Hooke's atom, between two solvable couplings

Two electrons in ℝ³ have H = ½(p₁² + p₂² + r₁² + r₂²) + V in oscillator units, with V = 4/r at distance r. In atomic units that is ω = 1/16. E is the lowest level with relative angular momentum 0 (a singlet) and an unexcited centre of mass.

Bounds are rounded outwards (lower ones down, upper ones up), and λ's fraction of the way between the solvable couplings is rounded down. Relative errors come from the printed numbers.

Write the state as f(r) times the free exp(−r²/4). On f, H = 3 + K + V, and means ⟨…⟩ have the weight r² exp(−r²/2). Here Krᵏ = k rᵏ − k(k + 1) rᵏ⁻². With V = λ/r and ε = E − 3, f = Σcₖrᵏ needs k(k + 1)cₖ = λcₖ₋₁ + (k − 2 − ε)cₖ₋₂, with c₀ = 1.

To end at degree 2 the series needs ε = 2, and then c₁ = (1/2)λ, c₂ = −1/3 + (1/12)λ² and c₃ = −(5/72)λ + (1/144)λ³. The largest zero of c₃, λ² = 10, λ ≈ 3.16228, gives the nodeless ground state f ≈ 1 + 1.581r + 0.5000r².

To end at degree 3 the series needs ε = 3, and then c₁ = (1/2)λ, c₂ = −1/2 + (1/12)λ², c₃ = −(1/8)λ + (1/144)λ³ and c₄ = 1/40 − (1/96)λ² + (1/2880)λ⁴. The largest zero of c₄, λ² = 15 + √153, λ ≈ 5.23157, gives likewise f ≈ 1 + 2.616r + 1.781r² + 0.3404r³.

ε(λ) is concave, being a minimum of linear functions, and λ = 4 lies at least 0.40483 of the way from 3.16228 to 5.23157, so ε ≥ 2 + 0.40483 ≥ 2.404. The two exact states, used as trial states, give the tangents 2 + 0.83772 × 0.52271 ≤ 2.438 and 3 − 1.23157 × 0.45039 ≤ 2.446, whose slopes are their means of 1/r. The chord can be rescaled. Give the first problem 0.61 of the relative kinetic energy and 0.531 of the trap, and the second the rest. They use 3.16228(0.61³ × 0.531)^¼ + 5.23157(0.39³ × 0.469)^¼ ≈ 3.9999 of λ, so ε ≥ (7/2)√(0.61 × 0.531) + (9/2)√(0.39 × 0.469) − 3/2 ≥ 2.4165.

At λ = 4 itself, take ε = 2.364, the best from a scan, and stop at degree 3, working with exact coefficients and rounding only for display:
f ≈ 1 + 2r + 0.93933r² + 0.085778r³
(K + V − 2.364)f ≈ 0.001194r² + 0.05455r³.
Both are positive, so Barta gives ε ≥ 2.364.
With 2.75 and degree 2:
f ≈ 1 + 2r + 0.875r²
(K + V − 2.75)f ≈ −0.6563r².
Their signs differ everywhere, so the mean energy is lower and ε ≤ 2.75.

⟨Krᵏ⟩ = 0 and ⟨r⟩ = μ = 2√(2/π) ≈ 1.595769 give ⟨r²⟩ = 3, ⟨r³⟩ = 4μ, ⟨r⁴⟩ = 15, ⟨r⁵⟩ = 24μ and ⟨r⁶⟩ = 105. So Barta's unrounded f has ⟨f²⟩ ≈ 75.424, mean 2.364 + 0.0593765 and variance 0.0006841. The series ends at degree 4 with one change of sign at λ ≈ 3.514, where the second level is therefore at least 4, and it rises with λ, so Temple subtracts 0.0006841/(4 − 2.4233765).

Against the estimate ε ≈ 2.42300178 from 14 powers:
method | ε | relative error
chord | ≥ 2.404 | 0.78%
rescaled chord | ≥ 2.4165 | 0.27%
series of degree 3 | ≥ 2.364 | 2.4%
Temple | ≥ 2.422942 | 0.0025%
better tangent | ≤ 2.438 | 0.62%
series of degree 2 | ≤ 2.75 | 13%
mean of Barta's f | ≤ 2.42338 | 0.016%
Hence 5.422942 ≤ E ≤ 5.42338.